An exciton in a square quantum well

An electron and a hole with m_h/m_e = 4 lie between hard walls at z = 0 and 0.25. With p their relative momentum in the plane and r their distance, H = ½p² − 0.4∂²/∂z_e² − 0.1∂²/∂z_h² − 1/r, in effective atomic units. In the continuum, enclose E, the third level with L_z = 0 that is even about the midplane, measured from 8π².

Bounds are rounded outwards (lower ones down, upper ones up), with the costs Δ rounded down, and θ and the lowest K up. Percentages come from the printed bounds, and the one after “at most” is rounded up.

With ρ the distance in the plane, 1/r ≤ 1/ρ gives the two-dimensional level n = 5/2, E ≥ −2/25.

Subband n is sin(nπz/0.25). The next six pairs of electron and hole subbands of even parity, (1, 3), (2, 2), (1, 5), (2, 4), (3, 1) and (3, 3), cost 8/5, 3, 24/5, 27/5, 32/5 and 8 times 8π² more than the lowest, or at least Δ = 126, 236, 378, 426, 505 and 631. Hydrogen's ground state gives ⟨1/r⟩ ≤ √(2⟨K⟩) for the whole kinetic energy K. The ratio of that bound to K's excess over the threshold falls as K grows. So in the higher subbands it is greatest at their lowest K, about 206, where it's √412/126 ≤ θ = 0.17. So 0.83Δ is left after the attraction. Let V(ρ) be the elements of 1/r from the lowest subband, with V₁ the diagonal one. Keeping that subband alone, the planar well of depth V₁ bounds E from above. Completing a square with each higher subband's remaining cost gives the deeper well W = V₁ + ΣV²/(0.83Δ), which bounds it from below. The table shows three of the V. Its W sums five, unrounded, and charges the rest of the variance to the sixth Δ.
ρ | 1/ρ | V₁ | V to (1, 3) | V to (2, 2) | V to (1, 5) | variance of 1/r | W | 1/ρ + 0.0001
0.01 | 100 | 32.1 | −6.7 | 13 | −0.14 | 650 | 34.2 | 100
0.02 | 50.0 | 24.1 | −4.2 | 7.9 | −0.13 | 180 | 24.8 | 50.0
0.06 | 16.7 | 12.8 | −1.2 | 2.3 | −0.088 | 9.6 | 12.9 | 16.7
0.1 | 10.0 | 8.75 | −0.52 | 0.92 | −0.053 | 1.5 | 8.76 | 10.0
0.3 | 3.33 | 3.26 | −0.038 | 0.065 | −0.0062 | 0.0073 | 3.26 | 3.33
0.8 | 1.25 | 1.25 | −0.0023 | 0.0039 | −4.1e-4 | 2.6e-5 | 1.25 | 1.25
2 | 0.500 | 0.500 | −1.5e-4 | 2.5e-4 | −2.7e-5 | 1.1e-7 | 0.500 | 0.500
4 | 0.250 | 0.250 | −1.9e-5 | 3.2e-5 | −3.4e-6 | 1.7e-9 | 0.250 | 0.250
10 | 0.100 | 0.100 | −1.2e-6 | 2.0e-6 | −2.2e-7 | 7.1e-12 | 0.100 | 0.100
30 | 0.0333 | 0.0333 | −4.4e-8 | 7.5e-8 | −8.1e-9 | <1e-13 | 0.0333 | 0.0334
The last column is proved to exceed W, so E ≥ −0.0001 − 1²/(2·2.5²) ≥ −0.0801, which gains nothing. The mean squared separation along z is 0.0625·(1/6 − 1/π²) ≈ 0.00408, so far out V₁ ≈ 1/ρ − 0.00204/ρ³.

Fine staircases put V₁'s level between −0.075857 and −0.075806, so E ≤ −0.075806. All the V² add up to the variance of 1/r in the lowest subband, so W's sum can stop after a few terms, with the remainder charged to the next Δ:
terms | next Δ | lower | gap/binding | seconds
0 | 126 | −0.076057 | 0.33% | 0.8
1 | 236 | −0.075971 | 0.22% | 0.8
2 | 378 | −0.075945 | 0.18% | 0.7
3 | 426 | −0.075940 | 0.18% | 0.7
5 | 631 | −0.075929 | 0.16% | 0.7
So one subband misses at most 0.17% of the binding energy, which is taken at the upper bound. The staircases' own error is 41% of the last gap.

The one-subband state has ⟨ρ⟩ ≈ 10.0 and ⟨V₁⟩ ≈ 0.149, and ⟨V²⟩/Δ is 0.0016/126 ≈ 1.3e-5 for (1, 3), 0.0058/236 ≈ 2.5e-5 for (2, 2), 4.2e-6/378 ≈ 1.1e-8 for (1, 5), 5.7e-4/426 ≈ 1.3e-6 for (2, 4) and 0.0016/505 ≈ 3.2e-6 for (3, 1) (uncertified).

Scaling the width, with each E measured from its own subband:
width | θ | lower | upper | gap/binding
0.075 | 0.049 | −0.0784296 | −0.0783900 | 0.051%
0.15 | 0.097 | −0.0772237 | −0.0771568 | 0.087%
0.2 | 0.13 | −0.0765403 | −0.0764489 | 0.12%
0.25 | 0.17 | −0.075929 | −0.075806 | 0.16%
0.3 | 0.2 | −0.075375 | −0.075215 | 0.21%